A moment bootstrap for the two-orbital Kanamori model on the square lattice at n = 2

Spin-½ electrons move on an infinite two-dimensional lattice. Each site i also has a second orbital, labelled i′. The bond vectors, in the lattice basis, are (1,0), (0,1). Each site has four bonds.

  H = Σ_bonds [−t T_ij − t′ T_i′j′] + Σ_sites [(U/2) q_i² + (U₂/2) q_i′² + U′ q_i q_i′ − J_H(2 S_i·S_i′ + (1/2) q_i q_i′ − P_ii′)],

with T_ij = Σ_σ (c†_iσ c_jσ + h.c.), q_i = n_i − 1, S_i the spin at i and P_ij = c†_i↑ c†_i↓ c_j↓ c_j↑ + h.c. Here t = 1, t′ = 1, U = 8, U₂ = 8, U′ = 4 and J_H = 2. There are n = 2 electrons per site, and e is the ground-state energy per site. Which families of operators raise the lower bound on e most?

Bounds on e are rounded outwards (lower ones down, upper ones up). Gaps and percentages come from the rounded bounds.

For any operators O_a, the matrix ⟨O_a† O_b⟩ is positive semidefinite. The expectation values (moments) of a ground state averaged over the symmetries of H, particle–hole included, obey this. So the least energy of all symmetric moments that do, and that have the given density, is a lower bound, which a sum of squares certifies. Sites are named by position, so 10 is the site at (1,0). The equations of motion
  [c↑(11), H] = −[c↑(01) + c↑(10) + c↑(12) + c↑(21)] + 8(n↓(11) − ½) c↑(11) + 3 q(11′) c↑(11) − 2(S(11′)·σ c(11))↑ + 2 c†↓(11) c↓(11′) c↑(11′),
  [c↑(11′), H] = −[c↑(01′) + c↑(10′) + c↑(12′) + c↑(21′)] + 8(n↓(11′) − ½) c↑(11′) + 3 q(11) c↑(11′) − 2(S(11)·σ c(11′))↑ + 2 c†↓(11′) c↓(11) c↑(11)
suggest which O to try, with σ the Pauli matrices.

Positive density matrices on single bonds, kept throughout, give e ≥ −5.2404. At that optimum the amplitudes g = ⟨c†_i↑ c_j↑⟩ around the unprimed orbital of a site have Σg² = 4 × 0.4303² ≈ 0.741, above Pauli's limit ⟨n↑⟩(1 − ⟨n↑⟩) = 0.500 × 0.500 ≈ 0.250. Operators are taken from windows: those of radius 0 and 1, counted in bonds, around the sites 00 01 10 hold 3 and 10 sites. Taking as O every c_i and c†_i in the largest window gives −3.9194. That optimum has Σg² = 4 × 0.223² ≈ 0.199. The orbital is empty, spin up, spin down or doubly occupied with probabilities 0.033, 0.467, 0.467 and 0.033, for which Cauchy–Schwarz allows 0.467(√0.033 + √0.033)² ≈ 0.062, so no state has these moments. Adding all on-site c†cc gives −2.1808.

Upper bounds come from trial states. Uncorrelated sites, filled at random so as to minimize just the on-site terms, have energy −1. A Hartree–Fock state in a doubled cell (local spins up to 0.46 per orbital, hardly any net spin) gives e ≤ −1.7633. Separate strips holding 4/5 of the bonds, in matrix-product states of bond dimension 50, give e ≤ −1.5490. A gap is the distance from a lower bound to −1.7633, relative to the energy −1 + 1.7633 = 0.7633 gained over the uncorrelated sites.

Each round now tries every remaining family and keeps the best. One-site operators fill the window of radius 1, and the others that of radius 0, which has 2 bonds. Here a pair i, j is a bond; a triple i, j, k is any three connected sites; l is two bonds from i; b_iσ = (2n_i,−σ − 1)c_iσ. Adjoints and all spin components are included, and an index may be primed. A ground state also has ⟨[H, O]⟩ = 0, which is tried for number-conserving O of low degree whose equation needs no new moments. Trials above a size limit were skipped. Each entry is the rise of the rounded lower bound, in percent of the distance 0.4175 from −2.1808 to the upper bound, and 0 stands for anything under 0.05.
family | new moments at first | round 1 | round 2 | round 3 | round 4 | round 5 | round 6
{n_i, n_i², S_i S_i′, c†_i c_i′, S_i, c†_i c_j} | 226 | 0 | 0 | 0 | 0 | 0 | not tried
{c_i c_i, c_i c_j} | 62 | 0 | 0 | 0 | 0 | 0 | 0
q_i c_j | 175 | 0 | 0.8 | 0.6 | 0.5 | kept | kept
S_i c_j | 215 | 4.8 | 7.7 | kept | kept | kept | kept
c†_i c_j c_j | 173 | 0 | 0.3 | 0.3 | 0.3 | 0.5 | kept
S_i S_j | 16 | 0 | 0 | 0 | 0 | 0 | 0
S_i b_j | 215 | 8.0 | kept | kept | kept | kept | kept
c†_i c_j c_k | 760 | 0 | 0.2 | not tried | not tried | not tried | not tried
q_i q_j c_k | 632 | 0 | 0 | 0 | not tried | not tried | not tried
c†_i c_l | 21 | 0 | 0 | 0 | 0 | 0 | 0
c_i c_l | 14 | 0 | 0 | 0 | 0 | 0 | 0
S_i c_l | 139 | 1.5 | 4.5 | 3.1 | kept | kept | kept
⟨[H, O]⟩ = 0 | 0 | 0 | 0 | 0 | 0 | 0 | 0.3
Once S_i b_j is in, the gain from S_i c_l grows from 1.5% to 4.5%.

In the ladder each row adds to those above it. The last columns are some uncertified means at one optimum. Sums and limits use their unrounded values.
added | moments | largest matrix | seconds for this solve alone | lower bound | gap | q_i² | q_i′² | S_i·S_i′ | T_ij | T_i′j′ | Σg² | its Cauchy–Schwarz limit
bonds only | 282 | 36 | 0.1 | −5.2404 | 456% | 0.273 | 0.273 | 0.091 | 1.721 | 1.721 | 0.741 | 0.198
c_i | 288 | 36 | 0.1 | −3.9194 | 282% | 0.066 | 0.066 | 0.213 | 0.893 | 0.893 | 0.199 | 0.062
on-site c†cc | 430 | 100 | 0.3 | −2.1808 | 55% | 0.096 | 0.096 | 0.193 | 0.526 | 0.526 | 0.069 | 0.087
S_i b_j | 645 | 116 | 0.7 | −2.1473 | 50% | 0.104 | 0.104 | 0.192 | 0.529 | 0.529 | 0.070 | 0.093
S_i c_j | 871 | 132 | 1 | −2.1153 | 46% | 0.105 | 0.105 | 0.192 | 0.522 | 0.522 | 0.068 | 0.094
S_i c_l | 1031 | 140 | 2 | −2.1024 | 44% | 0.105 | 0.105 | 0.193 | 0.516 | 0.516 | 0.067 | 0.094
q_i c_j | 1238 | 156 | 2 | −2.1005 | 44% | 0.104 | 0.104 | 0.193 | 0.516 | 0.516 | 0.066 | 0.093
c†_i c_j c_j | 1461 | 172 | 2 | −2.0985 | 44% | 0.104 | 0.104 | 0.194 | 0.515 | 0.515 | 0.066 | 0.093
⟨[H, O]⟩ = 0 | 1461 | 172 | 3 | −2.0972 | 44% | 0.100 | 0.100 | 0.195 | 0.506 | 0.506 | 0.064 | 0.090
A spin with four neighbours has Σ_j S_i·S_j ≥ −1.5. In the row 'S_i b_j', the unprimed orbital of a site holds a spin with probability 0.896, which allows −1.344, yet the sum is −1.465. The later rows respect this to 0.01 on that orbital.

From the bound −2.0972 after round 6, leaving out on-site c†cc costs 1.1396; c_i costs 0.9627; S_i b_j costs 0.0427; S_i c_j costs 0.0264; S_i c_l costs 0.0128; q_i c_j costs 0.0040; c†_i c_j c_j costs 0.0033; ⟨[H, O]⟩ = 0 costs 0.0013.

The gap 0.3339 of the best bound splits among the terms of H by the difference of their uncertified means:
term | coefficient per site | mean in the bound | in the best trial state | part of the gap
q_i² | 4 | 0.1003 | 0.0696 | −0.123
q_i′² | 4 | 0.1003 | 0.0696 | −0.123
q_i q_i′ | 3 | −0.0229 | 0.0000 | 0.069
S_i·S_i′ | −4 | 0.1949 | 0.2152 | −0.081
P_ii′ | 2 | −0.0128 | 0.0000 | 0.026
T_ij | −2 | 0.5064 | 0.3649 | 0.283
T_i′j′ | −2 | 0.5064 | 0.3649 | 0.283

Result: −2.0972 ≤ e ≤ −1.7633, a gap of 44%.